Ising model on the sodalite net, with J₁, J₃, J₄ and J₅

The infinite sodalite net has sites (2,1,0), (1,2,0), (2,0,1), (0,2,1), (1,0,2), (0,1,2), repeated with periods (2,2,2), (2,−2,2) and (−2,2,2), with metric R² = x² + y² + z². Each site has a spin σ = ±1, and H = Σ J σᵢσⱼ, counting each pair once, with couplings labelled by symmetry class.

class | R² | example | pairs per site
1 | 2 | (2,1,0) to (1,2,0) | 2
3 | 6 | (1,2,0) to (2,0,1) | 4
4 | 8 | (2,1,0) to (0,1,2) | 2
5 | 10 | (−2,1,0) to (1,2,0) | 4

Bound the ground-state energy per site, E₀, for (J₁, J₃, J₄, J₅) = (3, 3, 3, 1), (3, 1, 1, −1), (−8, 1, −1, 2), (−20, 21, −16, −5) and (5, −1, −3, −1).

With spatial averages C = ⟨σᵢσⱼ⟩, the energy per site is E = 2J₁C₁ + 4J₃C₃ + 2J₄C₄ + 4J₅C₅. An inequality that holds in every state of a small cluster can be averaged over all the cluster's symmetry images. That makes it a linear constraint on these moments in any configuration, periodic or not. Below, a, b, c, … are the values on a cluster's sites, in order, and brackets give the classes of their pairs. Each step adds a constraint that the last optimum violates, and minimizes E again. The steps were picked from a wider search, with the final certificate known.

For (3, 3, 3, 1), E = 6C₁ + 12C₃ + 6C₄ + 4C₅. Term by term, E ≥ −28 at the moments (C₁, C₃, C₄, C₅) = (−1, −1, −1, −1).
On the right triangle a (2,1,0), b (2,0,1), c (0,2,1) [ab in class 1; ac in 3; bc in 4], ⟨(a+b+c)²⟩ = 3 + 2C₁ + 2C₃ + 2C₄ ≥ 1, as the sum is odd, so L₁ = 1 + C₁ + C₃ + C₄ ≥ 0. It was −2 at the last optimum; now linear programming gives E ≥ −16 at (−1, −1, 1, −1).
On the equilateral triangle a (1,2,0), b (2,0,1), c (0,1,2) [all pairs in class 3], (a+b+c)² ≥ 1 gives L₂ = 1 + 3C₃ ≥ 0. It was −2; now E ≥ −12 at (−1, −1/3, 1/3, −1).
On (1,−2,0), (2,1,0), (2,0,1) [bc in 1; ac in 3; ab in 5], (a+b+c)² ≥ 1 gives L₃ = 1 + C₁ + C₃ + C₅ ≥ 0. It was −4/3, but (1/3, −1/3, −1, −1) still reaches −12.
On (1,−2,0), (2,1,0), (1,0,2) [bc in 3; ac in 4; ab in 5], (a+b+c)² ≥ 1 gives L₄ = 1 + C₃ + C₄ + C₅ ≥ 0. It was −4/3; now E ≥ −28/3 at (−1/3, −1/3, −1/3, −1/3).
On a (2,1,0), b (1,2,0), c (2,0,1), d (0,2,1), e (1,0,2) [ab, ac, bd, ce in 1; ad, ae, bc, de in 3; be, cd in 4], ⟨(a+b+c+d+e)²⟩ = 5 + 8C₁ + 8C₃ + 4C₄ ≥ 1, so L₅ = 1 + 2C₁ + 2C₃ + C₄ ≥ 0. It was −2/3; now E ≥ −68/9 at (−1/9, −1/3, −1/9, −5/9).
The certificate is E + 68/9 = (8/9)L₂ + (2/3)L₃ + (10/3)L₄ + (8/3)L₅, in which no term is negative. From above, a search of periodic cells suggests σ = −1 only at (1,2,−4), (3,2,−4), (2,0,−3), (1,0,−2), (3,0,−2), (2,0,−1), (1,2,0), (3,2,0), (0,2,1), (0,1,2), (0,3,2), (2,0,3), (2,1,4), (2,3,4), (2,0,5), (0,1,6), (0,3,6), (0,2,7), with periods (4,0,0), (0,4,0), (0,0,12) (36-site cell). Per cell 40 of 72, 96 of 144, 40 of 72 and 112 of 144 pairs are antiparallel, which matches the optimum, so E₀ = −68/9.
Relative to the ordering energy (a uniformly random configuration’s energy minus this one’s), 68/9, the gap went 271%, 112%, 59%, 59%, 24%, 0, and dropping one constraint reopens it to 24% (L₂), 5.9% (L₃), 59% (L₄) or 24% (L₅). For general couplings the multipliers are (12J₃ − 4J₁ − 4J₄ − 4J₅)/9 on L₂, (2J₁ − 4J₄ + 8J₅)/3 on L₃, (4J₄ + 4J₅ − 2J₁)/3 on L₄ and (2J₁ + 2J₄ − 4J₅)/3 on L₅. Varying J₅ alone, the proof holds for 3/4 ≤ J₅ ≤ 3. Below 3/4 the structure is beaten by σ = −1 only at (1,2,0), (0,2,1), (3,0,2), (0,1,2), (0,3,2), (0,2,3), with periods (4,0,0), (0,4,0), (0,0,4) (12-site cell), with moments (1/3, −1/3, −1, 1/3). Above 3 it is beaten by σ = −1 only at (1,2,0), (3,2,0), (2,0,1), (0,1,2), (0,3,2), (2,0,3), with periods (4,0,0), (0,4,0), (0,0,4) (12-site cell), with moments (−1, 1, −1, −1).

For (3, 1, 1, −1), E = 6C₁ + 4C₃ + 2C₄ − 4C₅. With L₁ to L₅, E ≥ −8 at (−1, 0, 1, 1).
On (2,1,0), (1,2,0), (2,0,1) [ab, ac in 1; bc in 3], (a+b+c)² ≥ 1 gives L₆ = 1 + 2C₁ + C₃ ≥ 0. It was −1, but (−1, 1, −1, 1) still reaches −8.
On the sites of L₃, (b+c−a)² ≥ 1 gives L₇ = 1 + C₁ − C₃ − C₅ ≥ 0. It was −2; now E ≥ −20/3 at (−1/3, −1/3, 1/3, 1).
On the tetrahedron a (2,1,0), b (2,0,1), c (2,3,0), d (−1,2,0) [ab in 1; bc, cd, da in 5], one of a ≠ b, b = c, c = d, d = a must fail. Their failure rates obey (1 + C₁)/2 + 3(1 − C₅)/2 ≥ 1, or L₈ = 2 + C₁ − 3C₅ ≥ 0. It was −4/3; now E ≥ −5 at (−1/2, 0, 0, 1/2).
The certificate is E + 5 = 2L₅ + (1/4)L₆ + (1/4)L₇ + (5/4)L₈. Take σ = −1 only at (2,0,−1), (0,2,−1), (1,−2,0), (2,1,0), (−1,2,0), (2,3,0), (0,−2,1), (−2,0,1), (1,0,2), (3,0,2), (0,1,2), (0,3,2), with periods (4,4,0), (4,0,4), (0,4,4) (24-site cell). Per cell 36 of 48, 48 of 96, 24 of 48 and 24 of 96 pairs are antiparallel, which matches the optimum, so E₀ = −5.
Relative to the ordering energy, 5, the gap went 60%, 60%, 33%, 0, and dropping one constraint reopens it to 24% (L₅), 4.0% (L₆), 6.7% (L₇) or 33% (L₈). The simpler choice of σ = −1 only at (1,2,0), (0,2,1), (3,0,2), (0,1,2), (0,3,2), (0,2,3), with periods (4,0,0), (0,4,0), (0,0,4) (12-site cell) has moments (1/3, −1/3, −1, 1/3), so the certificate's nonzero terms are L₆ = 4/3, L₇ = 4/3 and L₈ = 4/3, and it lies (1/4)·(4/3) + (1/4)·(4/3) + (5/4)·(4/3) = 7/3 above the lower bound.

For (−8, 1, −1, 2), E = −16C₁ + 4C₃ − 2C₄ + 8C₅. With L₁ to L₈, E ≥ −82/3 at (1, −1/3, 1, −1).
On the sites of L₆, (b+c−a)² ≥ 1 gives L₉ = 1 − 2C₁ + C₃ ≥ 0. It was −4/3; now E ≥ −22 at (1, 1, 1, −1).
On the sites of L₃, (a+b−c)² ≥ 1 gives L₁₀ = 1 − C₁ − C₃ + C₅ ≥ 0. It was −2; now E ≥ −50/3 at (1/3, −1/3, 1, −1).
On the sites of L₄, (a+b−c)² ≥ 1 gives L₁₁ = 1 − C₃ − C₄ + C₅ ≥ 0. It was −2/3; now E ≥ −46/3 at (1/3, −1/3, 1/3, −1).
On the tetrahedron a (1,2,0), b (1,0,2), c (−2,0,1), d (−2,3,0) [ab in 4; bc, cd, da in 5], one of a = b, b ≠ c, c ≠ d, d ≠ a must fail. Their failure rates obey (1 − C₄)/2 + 3(1 + C₅)/2 ≥ 1, or L₁₂ = 2 − C₄ + 3C₅ ≥ 0. It was −4/3; now E ≥ −13 at (1/2, 0, 1/2, −1/2).
On the sites of L₅, ⟨(a−b−c+d+e)²⟩ = 5 − 8C₁ + 8C₃ − 4C₄ ≥ 1, so L₁₃ = 1 − 2C₁ + 2C₃ − C₄ ≥ 0. It was −1/2; now E ≥ −90/7 at (3/7, −1/7, −1/7, −5/7).
On a (2,−1,0), b (2,1,0), c (1,2,0), d (3,2,0) [bc, bd in 1; ab, cd in a further class 2, with R² = 4; ac, ad in 5], ⟨(a−b+c+d)²⟩ = 4 − 4C₁ + 4C₅, so L₁₄ = 1 − C₁ + C₅ ≥ 0. It was −1/7; now E ≥ −12 at (1/2, 0, 0, −1/2).
The certificate is E + 12 = 2L₉ + 2L₁₀ + 2L₁₃ + 6L₁₄. Take σ = −1 only where x − y − z ≡ 1, 3 mod 8 (24-site cell). Per cell 12 of 48, 48 of 96, 24 of 48 and 72 of 96 pairs are antiparallel, which matches the optimum, so E₀ = −12.
Relative to the ordering energy, 12, the gap went 128%, 83%, 39%, 28%, 8.3%, 7.1%, 0, and dropping one constraint reopens it to 17% (L₉), 5.6% (L₁₀), 8.3% (L₁₃) or 7.1% (L₁₄). As C₃ = −L₁₀ + L₁₄, any configuration within ε of E₀ has −(1/2)ε ≤ C₃ ≤ (1/6)ε.

For (−20, 21, −16, −5), E = −40C₁ + 84C₃ − 32C₄ − 20C₅. With L₁ to L₁₄, E ≥ −520/9 at (−1/3, −1/3, 1, 5/9).
On the sites of L₄, (b+c−a)² ≥ 1 gives L₁₅ = 1 + C₃ − C₄ − C₅ ≥ 0. It was −8/9; now E ≥ −728/15 at (1/5, −1/3, −1/15, 11/15).
On the sites of L₃, (a−b+c)² ≥ 1 gives L₁₆ = 1 − C₁ + C₃ − C₅ ≥ 0. It was −4/15; now E ≥ −424/9 at (1/9, −1/3, 1/9, 5/9).
The certificate is E + 424/9 = (88/9)L₂ + (52/3)L₁₃ + (44/3)L₁₅ + (16/3)L₁₆. Take σ = −1 only where z ≡ 0 mod 3 (18-site cell). Per cell 16 of 36, 48 of 72, 16 of 36 and 16 of 72 pairs are antiparallel, which matches the optimum, so E₀ = −424/9.
Relative to the ordering energy, 424/9, the gap went 23%, 3.0%, 0, and dropping one constraint reopens it to 10% (L₂), 42% (L₁₃), 23% (L₁₅) or 3.0% (L₁₆). For general couplings the multipliers are (4J₁ + 12J₃ + 4J₄ + 4J₅)/9 on L₂, (4J₅ − 2J₁ − 2J₄)/3 on L₁₃, (2J₁ − 4J₄ − 4J₅)/3 on L₁₅ and (4J₄ − 2J₁ − 8J₅)/3 on L₁₆. Varying J₃ alone, the proof holds for J₃ ≥ 41/3. Below 41/3 the structure is beaten by σ = +1 everywhere, with moments (1, 1, 1, 1).

For (5, −1, −3, −1), E = 10C₁ − 4C₃ − 6C₄ − 4C₅. With L₁ to L₁₆, E ≥ −68/5 at (−3/5, 1/5, 1, 1/5).
On the sites of L₁, (a+b−c)² ≥ 1 gives L₁₇ = 1 + C₁ − C₃ − C₄ ≥ 0. It was −4/5; now E ≥ −10 at (−1/2, 0, 1/2, 1/2).
On a (2,1,0), b (−1,2,0), c (1,2,0), d (2,3,0), e (2,0,1), f (1,0,2), g (0,1,2) [ac, ae, cd, ef, fg in 1; ad, bc in 2; af, bg, ce, cg, eg in 3; ag, cf in 4; ab, bd, de in 5; bf, dg in a further class 6, with R² = 12; be, df in a further class 7, with R² = 14], ⟨(b+e+f+g−a−c−d)²⟩ = 7 + 6C₁ − 2C₃ − 4C₄ − 6C₅ ≥ 1, so L₁₈ = 3 + 3C₁ − C₃ − 2C₄ − 3C₅ ≥ 0. It was −1; now E ≥ −44/5 at (−3/5, 1/5, 1/5, 1/5).
On (0,2,−1), (−2,−1,0), (1,0,2) [all pairs in class 7], (a+b+c)² ≥ 1 gives 1 + 3C₇ ≥ 0. On a (2,−1,0), b (1,2,0), c (2,0,1), d (0,2,1), e (1,0,2) [ac, bd, ce in 1; ae, bc, de in 3; be, cd in 4; ab in 5; ad in 7], ⟨(a−b+c−d+e)²⟩ = 5 + 6C₁ − 2C₃ − 4C₄ − 2C₅ − 2C₇ ≥ 1, so 2 + 3C₁ − C₃ − 2C₄ − C₅ − C₇ ≥ 0. Adding these two with weights 1 and 3 cancels C₇ and leaves L₁₉ = 7 + 9C₁ − 3C₃ − 6C₄ − 3C₅ ≥ 0. It was −4/5; now E ≥ −8 at (−2/3, 1/3, 0, 0).
The certificate is E + 8 = L₇ + L₁₉. Take σ = −1 only where x − z ≡ 1, 3, 6 mod 8 (12-site cell). Per cell 20 of 24, 16 of 48, 12 of 24 and 24 of 48 pairs are antiparallel, which matches the optimum, so E₀ = −8.
Relative to the ordering energy, 8, the gap went 70%, 25%, 10%, 0, and dropping one constraint reopens it to 17% (L₇) or 10% (L₁₉). The simpler choice of σ = −1 only where y ≡ 1 mod 2 (6-site cell) has moments (−1/3, −1/3, 1, −1/3), so the certificate's nonzero term is L₇ = 4/3, and it lies 4/3 above the lower bound.

The searches whose results were kept took 0.7 s.